Is there a gap in the truncated ν = 1/3 Haldane pseudopotential on a thin cylinder?

Spinless fermions fill an infinite row of Landau orbitals, at any filling, with H = Σ(nᵢnᵢ₊₂ + κqᵢ†qᵢ), qᵢ = cᵢ₊₁cᵢ₊₂ − λcᵢcᵢ₊₃, κ = 1/2 and λ = 1/4. Each nᵢnᵢ₊₂ is shared equally by the two four-site terms that contain it. In occupation numbers H = Σhᵢ, where hᵢ acts on 4 consecutive sites as (17/32)P₁ + (1/2)P₂ + P₃ + (17/32)P₄ + (49/32)P₅, with orthogonal projectors on
P₁: 4|0110⟩ − |1001⟩
P₂: the span of |0101⟩, |1010⟩
P₃: the span of |0111⟩, |1110⟩
P₄: the span of |1011⟩, |1101⟩
P₅: |1111⟩
Bound Δ, the infimum of the positive spectrum over all finite defects and domain walls between zero-energy states.

All bounds are rounded outwards (lower ones down, upper ones up). The percentage width comes from the printed bounds, as does the percentage after “at least”, which is rounded down.

The moves conserve the count N(1). Up to period 3, the repeating pattern on which no term acts is 0.

Upper bounds. H maps a finite defect in such patterns only to other shapes and positions of it, and any positive level among these is at least Δ. A search of hundreds of defects for low levels gave these examples:
- …000 11 000… and …000 1001 000… form a closed class, which stays in place. On it 32H = [[16,−4], [−4,1]]. Here there is 1 zero mode, and the next level is 17/32.
- …000 1011 000…, …000 11001 000… and …000 100101 000… form a closed class, which stays in place. On it 32H = [[49,−4,0], [−4,17,−4], [0,−4,33]]. Here the lowest level is at most 0.4876.
- …000 1100011 000…, …000 10010011 000…, …000 11001001 000…, …000 10001101 000…, …000 10110001 000… and …000 100101001 000… form a closed class, which stays in place. On it 32H = [[32,−4,−4,0,0,0], [−4,18,0,−4,0,−4], [−4,0,18,0,−4,−4], [0,−4,0,49,0,0], [0,0,−4,0,49,0], [0,−4,−4,0,0,34]]. Here the lowest level is at most 0.441824.

On 5 sites, h₁+h₂ splits the strings on which it acts into connected classes:
00101 (and 1 more with this spectrum): 1/2
00110 01001 (and 1 more with this spectrum): [[16,−4], [−4,1]]/32, eigenvalues 0, 17/32
00111 (and 3 more with this spectrum): 1
01011 (and 1 more with this spectrum): 33/32
01101 10011 (and 1 more with this spectrum): [[33,−4], [−4,1]]/32, characteristic polynomial 1024x² − 1088x + 17, eigenvalues (17 − 4√17)/32, (17 + 4√17)/32
01110: 2
01111 (and 1 more with this spectrum): 81/32
10111 (and 1 more with this spectrum): 49/32
11011: 17/16
11111: 49/16

On 7 sites, h₁+h₂+h₃+h₄ has these lowest classes:
0000101 (and 3 more with this spectrum): 1/2
0000110 0001001 (and 3 more with this spectrum): [[16,−4], [−4,1]]/32, eigenvalues 0, 17/32
0001101 0010011 (and 1 more with this spectrum): [[33,−4], [−4,1]]/32, characteristic polynomial 1024x² − 1088x + 17, eigenvalues (17 − 4√17)/32, (17 + 4√17)/32
0010110 0011001 0100101 (and 1 more with this spectrum): [[49,−4,0], [−4,17,−4], [0,−4,17]]/32, characteristic polynomial 32768x³ − 84992x² + 61536x − 13105, eigenvalues 0.399, 0.648, 1.55
0011010 0100110 0101001 (and 1 more with this spectrum): [[49,−4,0], [−4,17,−4], [0,−4,33]]/32, eigenvalues 0.488, 1.06, 1.55
0101101 0110011 1001011 (and 1 more with this spectrum): [[66,−4,0], [−4,17,−4], [0,−4,34]]/32, characteristic polynomial 8192x³ − 29952x² + 31296x − 9137, eigenvalues 0.494, 1.09, 2.07
0110001 1000110 1001001: [[8,0,−2], [0,8,−2], [−2,−2,1]]/16, eigenvalues 0, 1/2, 9/16
0110101 1001101 1010011 (and 1 more with this spectrum): [[65,−4,0], [−4,34,−4], [0,−4,17]]/32, characteristic polynomial 16384x³ − 59392x² + 61776x − 18129, eigenvalues 0.503, 1.07, 2.05

A short certificate, checked exactly, is M = 0.3{h₁,h₂} + 0.4{h₂,h₃} + 0.3{h₃,h₄} + 0.5{h₁,h₃} + 0.5{h₂,h₄} + {h₁,h₄} + ΣᵢΣ_P aᵢ(P) g(P) Pᵢ ≥ 0, where h = Σg(P) P:
projector | g | a₁, a₂, a₃, a₄ | g − Σa
P₁ | 17/32 | 0.09, 0.05, 0.05, 0.09 | 0.25125
P₂ | 1/2 | 0.3, −0.2, −0.18, 0.33 | 0.25
P₃ | 1 | 0.6, −0.2, −0.2, 0.55 | 0.25
P₄ | 17/32 | 0.6, −0.5, −0.5, 0.68 | 0.25125
P₅ | 49/32 | 1.4, −0.8, −0.8, 1.48 | 0.25125
The anticommutators have total weight 1 at each distance up to 3, as in H², and farther terms commute and have products ≥ 0. So the translates of M add up to at most H² − 0.25H, and Δ ≥ 0.25. On the tightest classes of connected states on which a term acts, M is
0000110 0001001 (and 1 more with this spectrum): [[144,−36], [−36,9]]/3200, eigenvalues 0, 0.0478
0001100 0010010 (and 1 more with this spectrum): [[16,−4], [−4,1]]/640, eigenvalues 0, 17/640
0001101 0010011: [[6984,−335], [−335,20]]/12800, eigenvalues 0.000306, 0.547
0010100: 1/100
0010110 0011001 0100101: [[3856,−1199,100], [−1199,556,−505], [100,−505,2332]]/12800, eigenvalues 0.00596, 0.187, 0.334
0011010 0100110 0101001: [[6992,−1220,100], [−1220,796,−1369], [100,−1369,3196]]/12800, eigenvalues 0.000732, 0.290, 0.567
0101100 0110010 1001010: [[6800,−1220,100], [−1220,796,−1369], [100,−1369,3516]]/12800, eigenvalues 0.00382, 0.311, 0.553
0101101 0110011 1001011: eigenvalues 0.0281, 0.509, 1.87
0110001 1000110 1001001: [[576,200,−194], [200,576,−194], [−194,−194,97]]/12800, eigenvalues 0, 47/1600, 0.0682
0110100 1001100 1010010: [[3984,−1199,100], [−1199,556,−505], [100,−505,2140]]/12800, eigenvalues 0.00614, 0.173, 0.343
0110101 1001101 1010011: [[17816,−2849,100], [−2849,7645,−760], [100,−760,2140]]/12800, eigenvalues 0.159, 0.547, 1.45
1010000 (and 1 more with this spectrum): 3/20
1011000 1100100: [[1288,−67], [−67,4]]/2560, eigenvalues 0.000201, 0.504
1011010 1100110 1101001: eigenvalues 0.0248, 0.460, 1.85

Lower bounds. Let εₘ be the least nonzero level of m consecutive terms with open ends. Terms more than 3 apart commute, so their products are ≥ 0, and ‖h‖ ≤ 49/32. Squaring the block and adding its translates, as Knabe did, then gives Δ ≥ (mεₘ − 3² × 49/32)/(m − 3), which no length below makes positive. More flexibly, a semidefinite program makes Σᵢⱼhᵢhⱼ/(m − |i − j|) − γΣhᵢ/m + Y⊗1 − 1⊗Y ≥ 0 on the block, where Y acts on the excited states of m − 1 terms, within each class of strings that they connect. Over all translates Y cancels and only distant products are missing, so H² ≥ γH and Δ ≥ γ.
m | largest matrix | εₘ ≥ | in the class of | unknowns in Y | γ | seconds
4 | 3 | 0.0158 | 0001101 | 58 | 0.361 | 0.3
5 | 6 | 0.0149 | 01100011 | 138 | 0.414 | 0.6
6 | 6 | 0.0149 | 001100011 | 327 | 0.4341 | 1
7 | 10 | 0.0149 | 0001100011 | 760 | 0.4387 | 3
8 | 10 | 0.0149 | 00001100011 | 1756 | 0.44089 | 7
9 | 20 | 0.0149 | 000001100011 | 4051 | 0.441823 | 27

What mattered at m = 8. Each version of that inequality is limited by a worst block state (uncertified), whose products at distance 0, 1, … add up to about the best γ, in units of its energy. With Y = 0 it has 25, 25, ≈0, <1, <1, ≈0, 25, 25% of its energy on successive terms (averaged over degenerate states), whereas Y forces equal shares.
version | % of its energy in the leading parts of h | products by distance | γ
Y = 0 | P₁: 50, P₄: 50 | 0.531, −0.587, ≈0, −0.004, ≈0, ≈0, ≈0, ≈0 | none
no products beyond distance 3 | P₁: 76, P₂: 21, P₄: 3 | 0.525, 0.094, −0.093, −0.115 | 0.411
full | P₁: 82, P₂: 17, P₄: 1 | 0.526, 0.075, −0.072, −0.089, ≈0, 0.0001, 0.0003, 0.0002 | 0.44089

So 0.441823 ≤ Δ ≤ 0.441824, a width of under 0.001% of the upper bound. The level ε₉ ≤ 0.0150, with 25, 25, ≈0, ≈0, <1, ≈0, ≈0, 25, 25% of its energy on successive terms (averaged over its degenerate states), lies at least 96% below Δ: the ends put it inside the bulk gap.